Handy–Bessis bounds for the well 2 cosh 2x − 4 cosh x

A particle on the whole line has H = ½p² + V, with V = 2 cosh 2x − 4 cosh x and ħ = m = 1. Bound the lowest level, E₀.

Bounds, including derived ones, are rounded outwards (lower ones down, upper ones up). Widths and widening factors come from the printed numbers.

In z = eˣ the potential is z² − 2z − 2z⁻¹ + z⁻², and a prime is d/dx = z d/dz. The lowest state has no node, so μₜ = ∫zᵗψ dx are the moments of a positive measure. For a test function h, (H − E)h = R with
  R = −0.5h″ + (z² − 2z − 2z⁻¹ + z⁻² − E)h.
At E = E₀, ∫Rψ dx = 0. Taking h = zᵗ for any integer t gives
  μₜ₊₂ − 2μₜ₊₁ − [0.5t² + E]μₜ − 2μₜ₋₁ + μₜ₋₂ = 0
With μ₀ = 1 and μ₋ₜ = μₜ, in terms of E and μ₁,
  μ₂ = 0.5E + 2μ₁
  μ₃ = 2 + E + 3.5μ₁ + Eμ₁
  μ₄ = 3 + 3E + 0.5E² + 13μ₁ + 4Eμ₁
  μ₅ = 15 + 13.5E + 2E² + 44.75μ₁ + 16Eμ₁ + E²μ₁
  μ₆ = 58 + 55.5E + 11E² + 0.5E³ + 198.5μ₁ + 79Eμ₁ + 6E²μ₁

Their Hankel matrix must be positive, also when weighted by z. Where that fails, some h has R > 0, which the integral above forbids at E₀. At E = −1.5,
  h = z² − 10z + 29.2 − 10z⁻¹ + z⁻²
  h″ = 4z² − 10z − 10z⁻¹ + 4z⁻²
  R = z⁴ − 12z³ + 48.7z² − 80.4z + 85.8 − 80.4z⁻¹ + 48.7z⁻² − 12z⁻³ + z⁻⁴
R is positive for z > 0, with minimum 0.40 at z ≈ 1.00. As h > 0 too, the local energy E + R/h exceeds E, and E₀ > −1.5 (Barta).
At E = −0.837,
  h = z⁶ − 32z⁵ + 440z⁴ − 3360z³ + 15400z² − 42200z + 63420 − 42200z⁻¹ + 15400z⁻² − 3360z⁻³ + 440z⁻⁴ − 32z⁻⁵ + z⁻⁶
  h″ = 36z⁶ − 800z⁵ + 7040z⁴ − 30240z³ + 61600z² − 42200z − 42200z⁻¹ + 61600z⁻² − 30240z⁻³ + 7040z⁻⁴ − 800z⁻⁵ + 36z⁻⁶
  R = z⁸ − 34z⁷ + 486.837z⁶ − 3868.784z⁵ + 19033.28z⁴ − 61604.32z³ + 137069.8z² − 217421.4z + 252682.54 − 217421.4z⁻¹ + 137069.8z⁻² − 61604.32z⁻³ + 19033.28z⁻⁴ − 3868.784z⁻⁵ + 486.837z⁻⁶ − 34z⁻⁷ + z⁻⁸
R is positive for z > 0, with minimum 7.2 at z ≈ 0.464 and 2.16. Also h > 0, so E₀ > −0.837.
At E = −0.2,
  h = z³ − 13z² + 61z − 111.2 + 61z⁻¹ − 13z⁻² + z⁻³
  h″ = 9z³ − 52z² + 61z + 61z⁻¹ − 52z⁻² + 9z⁻³
  R = z⁵ − 15z⁴ + 82.7z³ − 211.8z² + 292.1z − 292.24 + 292.1z⁻¹ − 211.8z⁻² + 82.7z⁻³ − 15z⁻⁴ + z⁻⁵
R is positive for z > 0, with minimum 0.68 at z ≈ 0.533 and 1.88. Here h changes sign at z ≈ 0.352 and 2.84. Kept only where h < 0, so that hR < 0, the test function is a trial state of energy below E, so E₀ < −0.2.
At E = −0.77,
  h = z⁵ − 25z⁴ + 260z³ − 1424z² + 4310z − 6720 + 4310z⁻¹ − 1424z⁻² + 260z⁻³ − 25z⁻⁴ + z⁻⁵
  h″ = 25z⁵ − 400z⁴ + 2340z³ − 5696z² + 4310z + 4310z⁻¹ − 5696z⁻² + 2340z⁻³ − 400z⁻⁴ + 25z⁻⁵
  R = z⁷ − 27z⁶ + 298.27z⁵ − 1765.25z⁴ + 6239.2z³ − 14133.48z² + 22021.7z − 25262.4 + 22021.7z⁻¹ − 14133.48z⁻² + 6239.2z⁻³ − 1765.25z⁻⁴ + 298.27z⁻⁵ − 27z⁻⁶ + z⁻⁷
R is positive for z > 0, with minimum 1.5 at z ≈ 0.680 and 1.47. Here h changes sign at z ≈ 0.241 and 4.16, so E₀ < −0.77.
The table has the best bounds found as more moments are used, each with an exactly checked h. Diagonalization guides the search for E. The interval's width is relative to the first excitation energy, E₁ − E₀ ≈ 2.63.

moments | matrix size | E₀ | width | seconds
z⁻² to z² | 3 | ≥ −2.1 | — | 0.01
z⁻³ to z³ | 4 | ≥ −2.1 | — | 0.01
z⁻⁴ to z⁴ | 5 | ≥ −1.27 | — | 0.02
z⁻⁵ to z⁵ | 6 | [−1.27, −0.40] | 0.33 | 0.02
z⁻⁶ to z⁶ | 7 | [−0.92, −0.40] | 0.20 | 0.02
z⁻⁷ to z⁷ | 8 | [−0.92, −0.785] | 0.051 | 0.03
z⁻⁸ to z⁸ | 9 | [−0.833, −0.785] | 0.018 | 0.03
z⁻¹⁰ to z¹⁰ | 11 | [−0.82296, −0.8204] | 9.7×10⁻⁴ | 0.05
z⁻¹² to z¹² | 13 | [−0.82289, −0.82232] | 2.2×10⁻⁴ | 0.07
z⁻¹⁴ to z¹⁴ | 15 | [−0.82272, −0.82249] | 8.7×10⁻⁵ | 0.09
z⁻¹⁶ to z¹⁶ | 17 | [−0.822612, −0.822558] | 2.1×10⁻⁵ | 0.1

With moments from z⁻⁷ to z⁷: leaving out the matrix weighted by z widens the interval to [−0.92, 1.0], by a factor of 14.

Let E* be the lowest level for V = 2 cosh 2x − 2 cosh x. With test functions h,
  R = −0.5h″ + (z² − z − z⁻¹ + z⁻² − E)h
  μₜ₊₂ − μₜ₊₁ − [0.5t² + E]μₜ − μₜ₋₁ + μₜ₋₂ = 0
  μ₂ = 0.5E + μ₁
  μ₃ = 1 + 0.5E + 0.5μ₁ + Eμ₁
  μ₄ = 1.5E + 0.5E² + 3.5μ₁ + 2Eμ₁
At E = 1.2,
  h = z⁴ − 17z³ + 115z² − 379z + 606 − 379z⁻¹ + 115z⁻² − 17z⁻³ + z⁻⁴
  h″ = 16z⁴ − 153z³ + 460z² − 379z − 379z⁻¹ + 460z⁻² − 153z⁻³ + 16z⁻⁴
  R = z⁶ − 18z⁵ + 122.8z⁴ − 398.1z³ + 635z² − 472.7z + 260.8 − 472.7z⁻¹ + 635z⁻² − 398.1z⁻³ + 122.8z⁻⁴ − 18z⁻⁵ + z⁻⁶
R is positive for z > 0, with minimum 0.57 at z ≈ 0.412 and 2.43. Also h > 0, so E* > 1.2.
At E = 1.46,
  h = z⁵ − 23z⁴ + 220z³ − 1110z² + 3120z − 4640 + 3120z⁻¹ − 1110z⁻² + 220z⁻³ − 23z⁻⁴ + z⁻⁵
  h″ = 25z⁵ − 368z⁴ + 1980z³ − 4440z² + 3120z + 3120z⁻¹ − 4440z⁻² + 1980z⁻³ − 368z⁻⁴ + 25z⁻⁵
  R = z⁷ − 24z⁶ + 229.04z⁵ − 1113.42z⁴ + 2942.8z³ − 4162.4z² + 2974.8z − 1685.6 + 2974.8z⁻¹ − 4162.4z⁻² + 2942.8z⁻³ − 1113.42z⁻⁴ + 229.04z⁻⁵ − 24z⁻⁶ + z⁻⁷
R is positive for z > 0, with minimum 2.8 at z ≈ 0.662 and 1.51. Here h changes sign at z ≈ 0.273 and 3.67, so E* < 1.46.
Moments from z⁻¹⁶ to z¹⁶ put E* in [1.3636204, 1.363633], and E* − E₀ in [2.1861784, 2.1862450].